Ground-state bootstrap of two coupled Kerr oscillators

Bosonic modes a and b have, with no cut-off on the number of quanta,
  H = a†²a² − 3a†a + b†²b² − 3b†b + 2a†b†ab + 0.25(a†b + b†a).
Bound its lowest eigenvalue E₀ on both sides.

Bounds, including derived ones, are rounded outwards (lower ones down, upper ones up). Widths, growth factors and percentages come from the printed numbers.

H conserves a†a + b†b. Means are taken in a ground state, averaged over all phase rotations that fix H, (a, b) → (b, a) and complex conjugation, so they are real. The equations of motion are
  [a, H] = 2a†a² + 2b†ab − 3a + 0.25b
  [b, H] = 2a†ab + 2b†b² + 0.25a − 3b
No operator lowers the ground energy, so ⟨O†[H, O]⟩ ≥ 0:
  O = a: −2⟨a†²a²⟩ − 2⟨a†b†ab⟩ + 3⟨a†a⟩ − 0.25⟨b†a⟩ ≥ 0
  O = a†: 2⟨a†²a²⟩ + 2⟨a†b†ab⟩ + ⟨a†a⟩ + 0.25⟨b†a⟩ + 2⟨b†b⟩ − 3 ≥ 0
  O = a†a: −0.25⟨b†a⟩ ≥ 0
  O = a†b: −0.25⟨a†b†a²⟩ + 0.25⟨b†²ab⟩ − 0.25⟨b†a⟩ ≥ 0

For a short certificate, H equals −4.55 + Σ v†Gv, where the positive pivots of G's Gaussian elimination show that it is a sum of squares:
  v = (a†a + b†b, 1), G = [1, −2.126; −2.126, 4.55], pivots ≈ 1.0, 0.030
    v†Gv = a†²a² + 2a†b†ab + b†²b² − 3.252a†a − 3.252b†b + 4.55
  v = (b, a), G = [0.252, 0.25; 0.25, 0.252], pivots ≈ 0.25, 0.0040
    v†Gv = 0.252a†a + 0.25(a†b + b†a) + 0.252b†b
So E₀ ≥ −4.55. With squares only, the optimum has ⟨(a†a + b†b − 2)(a†a + b†b − 3)⟩ = −0.11, which no whole number of quanta allows. Imposing the sign of such products, near the mean numbers that diagonalization gives for the Kerr modes and their total, closes over 99% of its distance from the best upper bound found below.

By themselves, squares O†O with O above degree 2 add nothing, since their leading terms can't cancel. They count in the rows that impose both ⟨O†O⟩ ≥ 0 and ⟨O†[H, O]⟩ ≥ 0, which do not use the products. The table has the least and greatest ⟨H⟩ that the constraints allow, for all O up to a degree, from exactly checked semidefinite duals. The width between them is relative to 1.86, the best upper bound's gain over the best coherent state, whose energy is about −2.641.

constraints | free moments | lower | upper | width | seconds
squares only | 6 | −4.5157 | none | — | 0.09
squares and such products | 6 | −4.50000001 | none | — | 0.1
both, degree 2 | 9 | −4.5157 | −2.23 | 1.2 | 0.2
both, degree 3 | 15 | −4.5157 | −4.26 | 0.14 | 0.3
both, degree 4 | 23 | −4.50000001 | −4.26 | 0.13 | 0.7
both, degree 5 | 32 | −4.50000001 | −4.49999999 | 1.1×10⁻⁸ | 1

A trial state with 30 oscillator states a mode gives E₀ ≤ −4.49999999. With constraints left out at degree 4, each bound's distance from the opposite end of the best interval, [−4.50000001, −4.49999999], grows by the factor in brackets:

restriction | lower | upper
O above degree 2 only annihilates | −4.516 (×8.0×10⁵) | −2.23 (×9.5)
O above degree 2 has at most one creation operator | −4.515 (×7.5×10⁵) | −2.97 (×6.4)
no O above degree 2 mixes modes | −4.516 (×8.0×10⁵) | −3.78 (×3.0)
⟨O†[H, O]⟩ ≥ 0 only to degree 3, stationarity kept | −4.50000001 (×1.0) | −4.26 (×1.0)
⟨O†O⟩ only to degree 3 | −4.516 (×8.0×10⁵) | −4.26 (×1.0)

With ⟨H⟩ at most the trial state's energy, the constraints bound other means, beside uncertified values.

mean of | certified at degree 4 | an optimum with squares only
a†a | [0.99999, 1.00001] | 1.06
a†²a² | [0.49999, 0.50001] | 0.60
a†b + b†a | [−2.00001, −1.99999] | −2.13
a†b†ab | [0.49999, 0.50001] | 0.60

The best coherent state, rounded to a = −0.9 and b = 0.9, gives E₀ ≤ −2.640. On the Fock states |0, 2⟩, |1, 1⟩, |2, 0⟩,
  H = [−4, 0.25√2, 0; 0.25√2, −4, 0.25√2; 0, 0.25√2, −4],
and the vector (−0.71, 1, −0.71) gives E₀ ≤ −4.49999. The ratio ⟨a†²a²⟩/⟨a†a⟩² is in [0.4999, 0.5001], so the number distribution is narrower than Poisson's. The covariance of a†a and b†b is negative, in [−0.50004, −0.49997].